Exactly solvable pieces for the spin-5/2 Heisenberg model on a modulated square lattice, J = (3/4, 1/4, 1)

Spins 5/2 sit on an infinite square lattice with a periodic pattern of couplings. Its 2D cell has two sites (A, B), and A(1,0) is A shifted by (1,0) cells. Each cell's four bonds form three symmetry classes:
class 1, J₁ = 3/4: A–A(1,0) (making chains)
class 2, J₂ = 1/4: B–B(1,0) (making chains)
class 3, J₃ = 1: A–B, A–B(0,1) (making chains)
H = Σ J Sᵢ·Sⱼ counts each bond once, with ħ = 1. Bound the ground-state energy per site, e.

Decimal bounds are rounded outwards (lower ones down, upper ones up). Gaps and percentages come from the printed numbers.

Let cₖ be the mean of ⟨S·S⟩ over class k. The classes have 1/2, 1/2 and 1 bonds per site, so e = (3/8)c₁ + (1/8)c₂ + c₃. An operator inequality on a small piece, averaged over its symmetry copies, constrains c₁, c₂ and c₃ in any state. Minimizing e under such constraints gives a lower bound. A piece's sites are numbered as listed, and a sum of spins shares its letter with its quantum number.

Single bonds allow −35/4 ≤ c₁, c₂, c₃ ≤ 25/4, so e ≥ −105/8, with the optimum c = (−35/4, −35/4, −35/4).

Stars.
(a) On the three-arm star {A, B, A(1,0), B(0,1)}, K = S₂+S₃+S₄ and T = S₁+K give S₁·K = (1/2)T(T+1) − (1/2)K(K+1) − 35/8, with minimum −85/4 at (K, T) = (15/2, 5) (next −75/4 at (13/2, 4), then −65/4 at (11/2, 3)). Its bonds 1–3 (class 1) and 1–2, 1–4 (class 3) give c₁ + 2c₃ ≥ −85/4, which the last optimum's −105/4 violates.
(b) The three-arm star {B, A, A(0,−1), B(1,0)} has the levels of (a). Its bonds 1–4 (class 2) and 1–2, 1–3 (class 3) give c₂ + 2c₃ ≥ −85/4, which the last optimum's −105/4 violates.
By (a) and (b), e = (3/8)(c₁ + 2c₃) + (1/8)(c₂ + 2c₃) ≥ −255/32 − 85/32 = −85/8, now at c = (−25/4, −25/4, −15/2).

Complete multipartite pieces.
(c) On the square {A, B(1,0), B, A(1,0)} (opposite corners first), K = S₁+S₂, L = S₃+S₄ and T = K+L give K·L = (1/2)T(T+1) − (1/2)L(L+1) − (1/2)K(K+1), with minimum −30 at (K, L, T) = (5, 5, 0) (next −29 at (5, 5, 1)). Its bonds 1–4 (class 1), 2–3 (class 2) and 1–3, 2–4 (class 3) give c₁ + c₂ + 2c₃ ≥ −30, which the last optimum's −55/2 satisfies.
They gain nothing, as c = (−25/4, −25/4, −15/2) still satisfies the one inequality kept for these pieces.

Trial states give upper bounds.
Put B down and A up, reversing with each step along the first axis. Then 1 of 1, 1 of 1 and 2 of 2 bonds are antiparallel, so c = (−25/4, −25/4, −25/4) and e ≤ −75/8 = −9.375.
On each antiparallel bond of class 1 or 3, with i up and j down, now apply exp(−2iθ SˣᵢSʸⱼ), and write s = sin θ, u = cos θ. These gates commute, and a partner of spin S shortens a site's mean spin by u^(2S). Summing 2S over a site's partners gives m = 20 (A) and 10 (B). With g = uᵐ⁻¹, a gated bond's ⟨S·S⟩ is multiplied by gᵢgⱼ + s(gᵢ + gⱼ), and any other's by u^(2S) for each partner that its ends don't share:
  c₁ = −(25/4)u³⁸ − (25/2)su¹⁹
  c₂ = −(25/4)u²⁰
  c₃ = −(25/4)u²⁸ − (25/4)su⁹ − (25/4)su¹⁹
At s = 0.06, c ≈ (−6.5608, −6.0286, −6.6736) and e ≤ −9.8874.

Each row keeps the pieces above it, except in the last column. Gaps run from the exact fractions above to the −9.8874 of the gated state, relative to its magnitude.
pieces added | inequalities kept for these pieces (the strongest for each left side) | e ≥ | gap | e ≥ from these and single bonds
single bonds | 6 | −13.1250 | 33% | −13.1250
stars | 9 | −10.6250 | 7.5% | −10.6250
complete multipartite pieces | 1 | −10.6250 | 7.5% | −12.5000
The last column also rests on:
  for complete multipartite pieces, e = (1/4)c₁ + (3/4)c₃ + (1/8)(c₁ + c₂ + 2c₃) ≥ −35/16 − 105/16 − 15/4 = −25/2
Of the inequalities kept in all rows together, seven aren't printed above, as no bound in the table needs them.

So −10.6250 ≤ e ≤ −9.8874. The gated state leaves slack 1.3420 in (a) and 1.8742 in (b). Multiplied by 3/8 and 1/8, that is 68% and 32% of the gap of 0.7376. With e ≤ −9.8874, the inequalities above force c₁ ≤ −1.783; c₂ ≤ 2.151; c₃ ≤ −5.512.

Varying J₁ alone also uses:
  2c₃ ≥ −15, from equal weights on the two-arm star {A, B, B(0,1)}
  2c₂ ≥ −15, from equal weights on the two-arm star {B, B(1,0), B(−1,0)}
  2c₁ + 2c₃ ≥ −55/2, from equal weights on the four-arm star {A, B, A(1,0), A(−1,0), B(0,1)}
  2c₂ + 2c₃ ≥ −55/2, from equal weights on the four-arm star {B, A, A(0,−1), B(1,0), B(−1,0)}
The bound is then a broken line:
J₁ | optimal c | e ≥
0 to 7/4 | (−25/4, −25/4, −15/2) | −265/32 − (25/8)J₁
7/4 to 2 | (−15/2, −15/2, −25/4) | −115/16 − (15/4)J₁